3 particles with the inverse-cube repulsion 1/r³ in a periodic 2D cell

3 identical classical particles lie in a periodic cell of area 3, which is a 1 : √3 rectangle. They and their images interact by v(r) = 1/r³. Enclose e₀, the least value of the energy per particle e.

Bounds, including those on the frustration, are rounded outwards (lower ones down, upper ones up). Gaps come from the printed bounds.

The edges are 1.316, 2.28, and the wave exp(2πik·x) with indices (n₁ n₂) has k² = q/5.196, where q = 3n₁² + n₂². Take Ewald's split v = s + w with s = ∫ exp(−τr²) τ^(1/2) dτ/Γ(3/2) over τ > π, and let a hat denote the Fourier transform. Then e = b + ½ Σ s(r) + ½ Σ m ŵ(k). The first sum is over a particle's partners and images, averaged over particles, and the second over k ≠ 0, with m = |Σ exp(2πik·x)|²/9. The constant is b = [ŵ(0) − w(0)]/2 = 4.18879. Both sums are nonnegative, and a particle's own images give 0.00543, so e₀ ≥ 4.194.

A Bravais lattice fits if its reciprocal basis has integer indices with determinant ±3. The best found are:
basis | q | first three r (partners) | ½ Σ s | ½ Σ m ŵ | e, at most
(1 1) (1 −2) | 4, 7 | 0.877 (2), 1.161 (2), 1.316 (2) | 0.30232 | 0.17511 | 4.6663
(1 0) (0 3) | 3, 9 | 0.76 (2), 1.316 (2), 1.52 (6) | 0.702 | 0.350 | 5.241
(0 1) (3 0) | 1, 27 | 0.439 (2), 0.877 (2), 1.316 (2) | 9.2 | 2.3 | 15.7
The best of 303 numerical descents is lower by 0.0082. Its fractional coordinates are about (0 0), (0 0.38), (0.5 0.69). A particle's nearest partners average 0.67 at 0.88, 2.67 at 0.96 and 2 at 1.32, and its verified energy gives e₀ ≤ 4.6581.

Following Delsarte and Yudin, move a function g(x) = Σ g_k cos(2πk·x)/3 from the first sum to the second. Both stay nonnegative if g lies below s summed over images and g_k ≥ −ŵ(k), and the bound rises by [g₀ − g(0)]/2. Linear programs find g, and Taylor bounds on boxes prove the inequality. Gaps are relative to the 0.469 between b and the upper bound. Unused waves have g_k = 0, so their ½ Σ m ŵ is dropped, which is listed for the best trial on the same scale. The relaxed (dual) optimum can give an unused wave an impossible m ≤ −0.002, and the first with k² < 5.5 is named.
q up to | waves | lower bound | gap | dropped | violated | seconds
1 | 2 | 4.382 | 59% | 36% | m(1 0) = −0.33 | 0.1
3 | 4 | 4.422 | 50% | 28% | m(1 3) = −0.20 | 0.1
4 | 10 | 4.543 | 25% | 5.7% | m(1 3) = −0.26 | 0.1
9 | 16 | 4.5751 | 18% | 0.13% | m(1 3) = −0.26 | 0.05
16 | 32 | 4.5964 | 13% | under 0.1% | m(0 5) = −0.014 | 0.1
25 | 42 | 4.5964 | 13% | under 0.1% | m(3 0) = −0.047 | 0.1
So 4.5964 ≤ e₀ ≤ 4.6581.

Some waves of the best certificate, with m averaged over those related by symmetry (uncertified; 0 means zero within the solvers' tolerance):
indices | number | q | k | ŵ | ŵ + g_k | m, relaxed | m, trial
(0 1) | 2 | 1 | 0.439 | 2.16 | 2.49 | 0 | 0.0094
(1 0) | 2 | 3 | 0.760 | 0.344 | 0.180 | 0 | 0.11
(0 2) | 2 | 4 | 0.877 | 0.154 | 0 | 0.088 | 0.028
(1 1) | 4 | 4 | 0.877 | 0.154 | 0 | 0.38 | 0.32
(1 2) | 4 | 7 | 1.161 | 0.0165 | 0 | 0.73 | 0.69
(0 3) | 2 | 9 | 1.316 | 0.00403 | 0 | 0.70 | 0.85
(1 3) | 4 | 12 | 1.520 | 0.000516 | 0.0629 | 0 | 0.066
(2 0) | 2 | 12 | 1.520 | 0.000516 | 0 | 0.97 | 1
(2 1) | 4 | 13 | 1.582 | 0.000263 | 0 | 0.027 | 0.0094
Over all waves, and from unrounded values, the trial's ½ Σ (ŵ + g_k) m is 85% of the gap, with 38% from (0 1), and its pairs' s − g is the rest.

The infinite triangular crystal has e = 4.4464. This cell provably frustrates it, by between 0.15 and 0.22 per particle.